An image state above a dielectric film in a pressing field

A film of thickness d = 50 and permittivity 11/9 lies on a metal, so v = 0.025/z + 0.2475Σ (−0.1)ⁿ⁻¹/(z + 50n) over n ≥ 1. In atomic units H = −½ d²/dz² + V on the continuum z > 0, with a hard wall at 0 and V = −v + 0.0002z. Enclose E, the second level.

Bounds are rounded outwards (lower ones down, upper ones up), and coefficients so as to raise the parabola. Gaps and percentages come from the printed numbers.

Near 0, v ≈ 0.025/z + 0.004718, and far out v ≈ 0.25/z − (225/22)/z². Since V ≥ −0.25/z, the Coulomb level with one node, n = 2, gives E ≥ −0.25²/(2·2²) = −1/128. V is concave in z², so it lies below the parabola −0.000571 + 0.000003375z² that touches at z = 37. Its frequency is ω = √0.00000675, so E ≤ −0.000571 + 3.5ω ≤ 0.008523.

Some values, each from the unrounded v:
z | z·v | V | parabola
1 | 0.0296 | −0.0294 | −5.68e-4
3 | 0.0383 | −0.0122 | −5.41e-4
8 | 0.0574 | −0.00558 | −3.55e-4
20 | 0.0919 | −5.93e-4 | 7.79e-4
30 | 0.112 | 0.00225 | 0.00247
50 | 0.141 | 0.00718 | 0.00787
80 | 0.167 | 0.0139 | 0.0210
200 | 0.208 | 0.0390 | 0.134

Temple's E ≥ ⟨H⟩ − variance/(ρ − ⟨H⟩) needs a floor ρ under all but two levels. Counting nodes in a staircase below V gives ρ = 0.01142.

Lehmann's and Ritz's bounds from z (1 + (α − 0.025)z)exp(−αz), with a geometric sequence of α chosen afresh in each row. The moments (uncertified) are Ritz's, and the variance is that of the mixture with the highest Temple bound. Gaps are relative to the last ⟨v⟩.
functions | first α | ratio | ⟨z⟩ | ⟨v⟩ | variance | lower | upper | gap/⟨v⟩ | seconds, given the α
2 | 0.089 | 1.2 | 38.0 | 0.00397 | 4.1e-6 | 0.0064 | 0.0076 | 0.29 | 0.02
3 | 0.11 | 1.2 | 35.2 | 0.00403 | 8.8e-7 | 0.00699 | 0.00721 | 0.054 | 0.02
4 | 0.08 | 1.2 | 34.5 | 0.00405 | 6.0e-7 | 0.007072 | 0.007156 | 0.021 | 0.03
6 | 0.1 | 1.2 | 33.7 | 0.00409 | 4.0e-8 | 0.0071130 | 0.0071177 | 0.0011 | 0.03
9 | 0.09 | 1.2 | 33.6 | 0.00409 | 1.4e-9 | 0.00711579 | 0.00711607 | 6.8e-5 | 0.05
13 | 0.06 | 1.2 | 33.6 | 0.00409 | 3.1e-11 | 0.0071160360 | 0.0071160426 | 1.6e-6 | 0.06
18 | 0.05 | 1.2 | 33.6 | 0.00409 | 7.0e-12 | 0.0071160401 | 0.0071160417 | 3.9e-7 | 0.08

So 0.0071160401 ≤ E ≤ 0.0071160417. Half of the variance comes from z < 29 with two functions, and from z < 100 with 18. Relative to ⟨v⟩, the earlier lower bound falls short of the best upper one by 365% (Coulomb).

Varying the pressing field:
the pressing field | parabola | lower | upper
0.00007 | 0.003128 | 0.0021757 | 0.0021758
0.00014 | 0.006219 | 0.0050007 | 0.0050008
0.0002 | 0.008523 | 0.0071160 | 0.0071161
0.00028 | 0.0113 | 0.0096726 | 0.0096727
0.00056 | 0.01958 | 0.0173020 | 0.0173021